Density-matrix conditions for a 12-site piece of the triangular lattice in the Hubbard model

The sites, with one orbital each, lie on a triangular grid:

 1   2   3   4
   5       6
     7   8   9  10
      11      12

The 17 nearest-neighbour bonds are 1–2–3–4, 7–8–9–10, 1–5, 2–5, 3–6, 4–6, 5–7, 6–8, 6–9, 7–11, 8–11, 9–12 and 10–12. The Hamiltonian is H = −Σ tᵢⱼhᵢⱼ + U Σ nᵢ↑nᵢ↓, where hᵢⱼ = Σσ (c†ᵢσ cⱼσ + h.c.) hops along a bond. The hopping tᵢⱼ is −2 on 4–6 and 8–11, and −1 on the other bonds, with U = 8.

We bound E₀, the lowest energy of this finite lattice model with 12 electrons and any spin, by minimizing ⟨H⟩ under conditions that every two-electron density matrix obeys. The dual solutions are verified in interval arithmetic.

Bounds are rounded outwards (lower ones down, upper ones up, after a tiny safety margin that can shift even round values). Gaps, gains and their percentages come from the printed numbers.

The one-electron levels are −2.582, −2.162, −1.799, −1.495, −1, −0.788, −0.216, −0.087, 1.780, 2.248, 2.468 and 3.633, so 12 free electrons close a shell below a gap of 0.572. The best determinant found, which breaks spin symmetry with |n↑ − n↓| up to 0.97, gives E₀ ≤ −4.512 and a Lanczos vector of spin 0 over 853,776 determinants gives E₀ ≤ −6.450, a correlation energy of 1.938.

Averaged over spin rotations and the four permutations of the sites that preserve H, the one- and two-electron density matrices have 2085 distinct entries, which fix ⟨H⟩ and are tied by ⟨Σnᵢ⟩ = 12 and ⟨c†c(Σnᵢ − 12)⟩ = 0. Condition D asks for ⟨A†A⟩ ≥ 0 for every combination A of products cc, which gives blocks of 78 singlet and 66 triplet pairs. Alone, it lets all 66 electron pairs take the ground state of two electrons with the one-body terms divided by 11. That energy is at least −0.4084 for a singlet and −0.4313 for a triplet, so E₀ ≥ 66×(−0.4313) = −28.4658. This puts 6.00 electrons in one orbital.

Q does the same for c†c†, and G for c†c less a constant, with 144 charge and 144 spin operators. T1 and T2 ask for ⟨A†A + AA†⟩ ≥ 0 with A made of ccc or of c†cc, in which three-electron terms cancel. Here their terms lie on at most two sites or on one of the 25 connected triples. Symmetry splits the blocks further.

conditions | largest block | seconds | E₀ ≥ | gap/correlation energy
DQ | 39 | 3.4 | −11.991 | 286%
DG | 66 | 7.5 | −7.666 | 63%
DQG | 66 | 9.7 | −7.478 | 53%
DQG + T1 | 82 | 14 | −6.996 | 28%
DQG + T2 terms within a bond | 66 | 9.3 | −7.386 | 48%
DQG + T2 terms on any two sites | 184 | 14 | −7.010 | 29%
DQG + T1 + T2 | 253 | 25 | −6.735 | 15%

The optima found violate the missing conditions by these lowest eigenvalues, for A with a unit vector of coefficients over distinct products of spin orbitals.

optimum | Q (singlet, triplet) | G (charge, spin) | T1 (spin ½, 3/2) | T2 (spin ½, 3/2)
D | −5.0, −2.0 | −30, −8.0 | −4.9, −2.0 | −28, −7.4
DQ | imposed | −0.87, −0.94 | −0.16, −0.090 | −0.95, −1.0
DG | −0.14, −0.019 | imposed | −0.14, −0.025 | −0.22, −0.099
DQG | imposed | imposed | −0.072, −0.057 | −0.088, −0.077
DQG + T1 | imposed | imposed | imposed | −0.050, −0.052

A most violated T2 operator at the DQG optimum has 7%, 80% and 13% of its weight on one, two and three sites. Of the 0.743 that T1 and T2 gain together, T1 alone brings 65% and T2 within bonds 12%. Taking one block out of DQG lowers its unrounded bound by 0.581 for G's spin block, 0.240 for D's singlets, 0.204 for G's charge block, 0.186 for Q's singlets and 0.001 for D's triplets, and by under 0.001 for Q's triplets. Some of the uncertified optimal moments compare with the symmetry-averaged trial state's as follows.

moment | DQ | DQG | all five | trial state
⟨n₁⟩ | 1.002 | 0.999 | 1.003 | 1.006
⟨n₂⟩ | 0.991 | 0.992 | 0.993 | 0.993
⟨n₃⟩ | 0.988 | 0.987 | 0.980 | 0.979
⟨n₄⟩ | 1.006 | 1.007 | 1.010 | 1.013
⟨n₆⟩ | 1.007 | 1.015 | 1.013 | 1.010
⟨n₁↑n₁↓⟩ | 0.032 | 0.034 | 0.035 | 0.033
⟨n₂↑n₂↓⟩ | 0.035 | 0.044 | 0.046 | 0.042
⟨n₃↑n₃↓⟩ | 0.029 | 0.035 | 0.034 | 0.029
⟨n₄↑n₄↓⟩ | 0.040 | 0.077 | 0.086 | 0.088
⟨n₆↑n₆↓⟩ | 0.046 | 0.094 | 0.100 | 0.096
⟨h₁₂⟩ | −0.854 | −0.592 | −0.534 | −0.495
⟨h₂₃⟩ | −1.140 | −0.744 | −0.784 | −0.788
⟨h₂₅⟩ | −0.381 | −0.447 | −0.356 | −0.264
⟨h₃₄⟩ | −0.541 | −0.447 | −0.360 | −0.301
⟨h₃₆⟩ | −0.311 | −0.370 | −0.288 | −0.207
⟨S₁·S₂⟩ | −0.813 | −0.304 | −0.273 | −0.260
⟨S₂·S₃⟩ | −1.166 | −0.413 | −0.489 | −0.551
⟨S₂·S₅⟩ | −0.141 | −0.107 | −0.071 | −0.023
⟨S₃·S₄⟩ | −0.340 | −0.139 | −0.073 | −0.058
natural occupation 5 | 1.607 | 1.340 | 1.294 | 1.458
natural occupation 6 | 1.462 | 1.244 | 1.260 | 1.113
natural occupation 7 | 0.603 | 0.864 | 0.916 | 0.929
natural occupation 8 | 0.370 | 0.735 | 0.673 | 0.634

As U varies, the first three rungs give these lower bounds.

U | best determinant | trial spin | E₀ ≤ | DQ | DG | DQG | last gap/correlation energy
−4 | −33.180 | 0 | −34.952 | −264.001 | −35.514 | −35.447 | 28%
1 | −16.604 | 0 | −16.783 | −17.454 | −16.849 | −16.834 | 28%
2 | −13.573 | 0 | −14.293 | −16.048 | −14.580 | −14.512 | 30%
4 | −8.803 | 0 | −10.490 | −14.209 | −11.361 | −11.204 | 42%
8 | −4.512 | 0 | −6.450 | −11.991 | −7.666 | −7.478 | 53%
16 | −2.252 | 0 | −3.502 | −9.506 | −4.447 | −4.315 | 65%